Critical couplings of the Woods–Saxon well of radius 6, from Birman–Schwinger traces

In the continuum in three dimensions, H = −∇² − g v(r) (ħ = 1, mass ½), with v(r) = 1/(1 + e^(r − 6)). Bound states with ℓ = 3 appear at couplings g₁ < g₂ < …. Bound the first two from the sums Tₙ = Σⱼ gⱼ⁻ⁿ, then repeat for ℓ = 4 and for ℓ = 5.

Bounds are rounded outwards (lower ones down, upper ones up). Percentages come from the printed numbers.

At zero energy the radial function is r³f, with f″ + 8f′/r = −g v f and f(0) = 1. It decays when the Jost function D(g) = f(∞) vanishes. Expanding f = Σ(−g)ⁿfₙ gives f₀ = 1 and fₙ₊₁(r) = ∫₀^r s v(s) [1 − (s/r)⁷] fₙ(s) ds/7, and these nested integrals were enclosed with piecewise Taylor polynomials in 0.7 s. With D = Σ(−g)ⁿdₙ:

d₁ = ∫ r v dr/7 ≈ 2.806065
d₂ ≈ 3.283342, d₃ ≈ 2.194490, d₄ ≈ 0.9617346, d₅ ≈ 0.2994146, d₆ ≈ 0.06983799

Decimals are shown rounded, and later steps use unrounded values. D is the determinant Π(1 − g/gⱼ) of a positive kernel, so T₁ = d₁, T₂ = d₁T₁ − 2d₂, and so on by Newton's identities:

T₂ ≈ 7.8740023 − 6.5666848 ≈ 1.307318
T₃ ≈ 3.668418 − 9.213273 + 6.583470 ≈ 1.038615
T₄ ≈ 2.914422 − 4.292371 + 6.157882 − 3.846938 ≈ 0.9329950
T₅ ≈ 0.8751937, T₆ ≈ 0.8355958

Positivity means Tₙ^(−1/n) < g₁ < Tₙ₋₁/Tₙ. By Bonferroni's inequalities, the first zero of D cut off at order n is a lower bound for odd n and an upper one for even n. A validated node count gives 1.03252 < g₁ < 1.03253, and brackets give each printed bound's relative error, from the middle of that interval.

n | Tₙ^(−1/n) | Tₙ₋₁/Tₙ | zero at order n
1 | 0.35 (66%) | none | 0.35 (66%)
2 | 0.87 (16%) | 2.15 (108%) | none
3 | 0.987 (4.4%) | 1.26 (22%) | 0.61 (41%)
4 | 1.017 (1.5%) | 1.114 (7.9%) | none
5 | 1.0270 (0.54%) | 1.067 (3.3%) | 0.87 (16%)
6 | 1.0303 (0.22%) | 1.048 (1.5%) | none

Four traces also define a 2×2 Ritz problem, (T₁ − gT₂)(T₃ − gT₄) = (T₂ − gT₃)², or g² − 8.937965g + 8.548588 = 0. Its roots G₁ ≈ 1.089157 and G₂ ≈ 7.8488 give g₁ ≤ 1.090, 1.4 times closer than T₃/T₄, and g₂ ≤ 7.85. Taking G₂⁻⁴ ≈ 0.0002635 out of T₄ raises that trace's bound from 1.017490 to g₁ ≥ 1.017561, which removes 0.47% of its error. Taking G₁⁻³ ≈ 0.77398 out of T₃ gives g₂ ≥ 1.55, which is 28% below the node count's g₂ ≈ 2.1604.

For ℓ = 4, the kernel is [1 − (s/r)⁹]/9:
d₁ = ∫ r v dr/9 ≈ 2.182495
d₂ ≈ 2.067638, d₃ ≈ 1.152447, d₄ ≈ 0.4307843
T₂ ≈ 4.7632853 − 4.1352758 ≈ 0.6280095
T₃ ≈ 1.37062782 − 4.51260978 + 3.45734015 ≈ 0.3153582
T₄ ≈ 0.68826772 − 1.29849633 + 2.51520943 − 1.72313706 ≈ 0.1818438
Then g² − 13.48074g + 19.92508 = 0, so 1.531 ≤ g₁ ≤ 1.69 and, from T₃, 2.09 ≤ g₂ ≤ 11.80.

For ℓ = 5, the kernel is [1 − (s/r)¹¹]/11:
d₁ = ∫ r v dr/11 ≈ 1.785678
d₂ ≈ 1.420343, d₃ ≈ 0.6783105, d₄ ≈ 0.2208207
T₂ ≈ 3.188646 − 2.840687 ≈ 0.3479590
T₃ ≈ 0.6213427 − 2.536276 + 2.034932 ≈ 0.1199987
T₄ ≈ 0.21427901 − 0.49422123 + 1.21124411 − 0.88328284 ≈ 0.04801905
Then g² − 19.05259g + 40.36578 = 0, so 2.136 ≤ g₁ ≤ 2.43 and, from T₃, 2.71 ≤ g₂ ≤ 16.7.

In these two cases node counts give g₁ ≈ 1.5686 and 2.2111, and g₂ ≈ 2.9204 and 3.7867, so g₂/g₁ goes from 2.09 to 1.86 and 1.71. Bargmann's 1/T₁ now falls short of g₁ by 71% and 75%, and T₂^(−1/2) by 20% and 23%. These intervals don't order the second ℓ = 3 level and the first ℓ = 5 level, which the node count puts at g ≈ 2.1604 and 2.2111.